Rydberg blockade on a 15-site patch of the square lattice, at detuning Δ = 2

15 atoms sit on a square grid of spacing 1:
  1  2  3
  4  5  6
  7  8  9
 10 11 12
 13 14 15
A radius of 1.2 blockades 22 pairs: 1–2, 1–4, 2–3, 2–5, 3–6, 4–5, 4–7, 5–6, 5–8, 6–9, 7–8, 7–10, 8–9, 8–11, 9–12, 10–11, 10–13, 11–12, 11–14, 12–15, 13–14, 14–15. No such pair may be doubly excited. In units of half the Rabi frequency, H = −Σ σˣᵢ − Δk on the allowed configurations, where k counts excited atoms and Δ = 2. Bound the lowest energy E₀.

Bounds, including those on Hψ/ψ, ⟨k⟩ and the cliques' levels, are rounded outwards (lower ones down, upper ones up). Widths come from the printed bounds.

Keeping the blockade only inside the cliques {1,4}, {2,3}, {5,6}, {7}, {8,9}, {10,13}, {11,14}, {12,15} enlarges the space, which can only lower the energy. Each clique is then a superatom whose drive grows as √size, with lowest level −(2 + √(4 + 4×2))/2 > −2.733 and −(2 + √(4 + 4×1))/2 > −2.415, so E₀ ≥ −7×2.733 − 2.415 = −21.546.

Off-diagonal elements are ≤ 0, so E₀ ≥ min Hψ/ψ for any ψ > 0 (Barta). The N(k) configurations with k excitations leave at most F(k) atoms free to be excited. Take ψ = 1.43ᵏ. Then Hψ/ψ (last column) is lowest for an excited set that leaves the most free:
k | N | such a set | its free atoms | F | −k/1.43 − 2k − 1.43F ≥
0 | 1 | {} | {1…15} | 15 | −21.45
1 | 15 | {1} | {3,5…15} | 12 | −19.86
2 | 83 | {1,3} | {5,7…15} | 10 | −19.7
3 | 215 | {1,3,5} | {7,9…15} | 8 | −19.54
4 | 276 | {1,3,5,7} | {9,11…15} | 6 | −19.38
5 | 174 | {1,3,5,7,9} | {11,13,14,15} | 4 | −19.22
6 | 53 | {1,3,5,7,9,11} | {13,15} | 2 | −19.06
7 | 9 | {1,3,5,7,9,11,13} | {15} | 1 | −20.33
8 | 1 | {1,3,5,7,9,11,13,15} | {} | 0 | −21.6
So this ψ gives E₀ ≥ −21.60. From above, ψ = 3.5ᵏ weights the rows by N×12.25ᵏ, mostly k = 5 (4.3%), k = 6 (16.1%), k = 7 (33.5%) and k = 8 (45.5%). The unrounded weights give ⟨k⟩ ≥ 7.190, so E₀ ≤ −(2 + 2/3.5)⟨k⟩ ≤ −18.48.

Now let ψ be any function of k. Barta gives E₀ ≥ −19.72 if every ratio r(k) = ψ(k+1)/ψ(k) has F(k)r(k) ≤ 19.72 − 2k − k/r(k−1). Rounding each down:
  r(0) = 19.72/15 → 1.314
  r(1) = (19.72 − 2 − 1/1.314)/12 → 1.413
  r(2) = (19.72 − 4 − 2/1.413)/10 → 1.43
  r(3) = (19.72 − 6 − 3/1.43)/8 → 1.452
  r(4) = (19.72 − 8 − 4/1.452)/6 → 1.494
  r(5) = (19.72 − 10 − 5/1.494)/4 → 1.593
  r(6) = (19.72 − 12 − 6/1.593)/2 → 1.976
  r(7) = (19.72 − 14 − 7/1.976)/1 → 2.177
and finally 19.72 − 16 − 8/2.177 ≈ 0.045 ≥ 0. This is a tridiagonal eigenproblem with squared off-diagonals (k+1)F(k) = 15, 24, 30, 32, 30, 24, 14, 8. Rayleigh's upper bound replaces F(k) by its mean (k+1)N(k+1)/N(k), giving 15, 2²×83/15 ≈ 22.1, 3²×215/83 ≈ 23.3, 4²×276/215 ≈ 20.5, 5²×174/276 ≈ 15.8, 6²×53/174 ≈ 11.0, 7²×9/53 ≈ 8.32, 8²×1/9 ≈ 7.11.

Or each excited atom brings its own factor:
atoms | neighbours | factor | true occupation ≈
1, 3, 13, 15 | 1: {2,4} | 1.69 | 0.85
2, 14 | 2: {1,3,5} | 1.04 | 0.0001
4, 6, 10, 12 | 4: {1,5,7} | 1.04 | 0.0001
7, 9 | 7: {4,8,10} | 1.69 | 0.85
5, 11 | 5: {2,4,6,8} | 1.69 | 0.85
8 | 8: {5,7,9,11} | 1.04 | <0.0001
Of the 827 configurations, none is worse than the first of these three:
  none excited, all free: −8×1.69 − 7×1.04 ≥ −20.800
  {1,3,5,7,9,11,13,15} excited, none free: −16 − 8/1.69 ≥ −20.734
  {2,4,6,8,10,12,14} excited, none free: −14 − 7/1.04 ≥ −20.731
So E₀ ≥ −20.800, against −21.60 with one factor.

Barta's and Rayleigh's bounds, each optimized separately, with parameters counted after symmetry and widths relative to the 3.3175 that driving provably gains below −16:
  ψ(k), from the two tridiagonal eigenvalues (8 parameters): [−19.7110, −18.5226], 36%
  a factor per excited atom (6 parameters): [−20.7466, −19.3174], 43%
  × a function of k (13 parameters): [−19.5075, −19.3174], 5.7%
  × a factor per free atom (19 parameters, 0.2 s): [−19.3261, −19.3175], 0.26%
  × pair factors at distance 2 in the blockade graph (29 parameters, 0.3 s): [−19.3189, −19.3175], 0.042%
  eigenvector (all 827 configurations): [−19.3176, −19.3175]

Elsewhere ψ(k) gives [−3.26, −3.13] at Δ = −4, [−9.92, −8.27] at Δ = 0 and [−160.40, −160.35] at Δ = 20. For large Δ the ends approach −8Δ − 8/Δ and −8Δ − 7.11/Δ.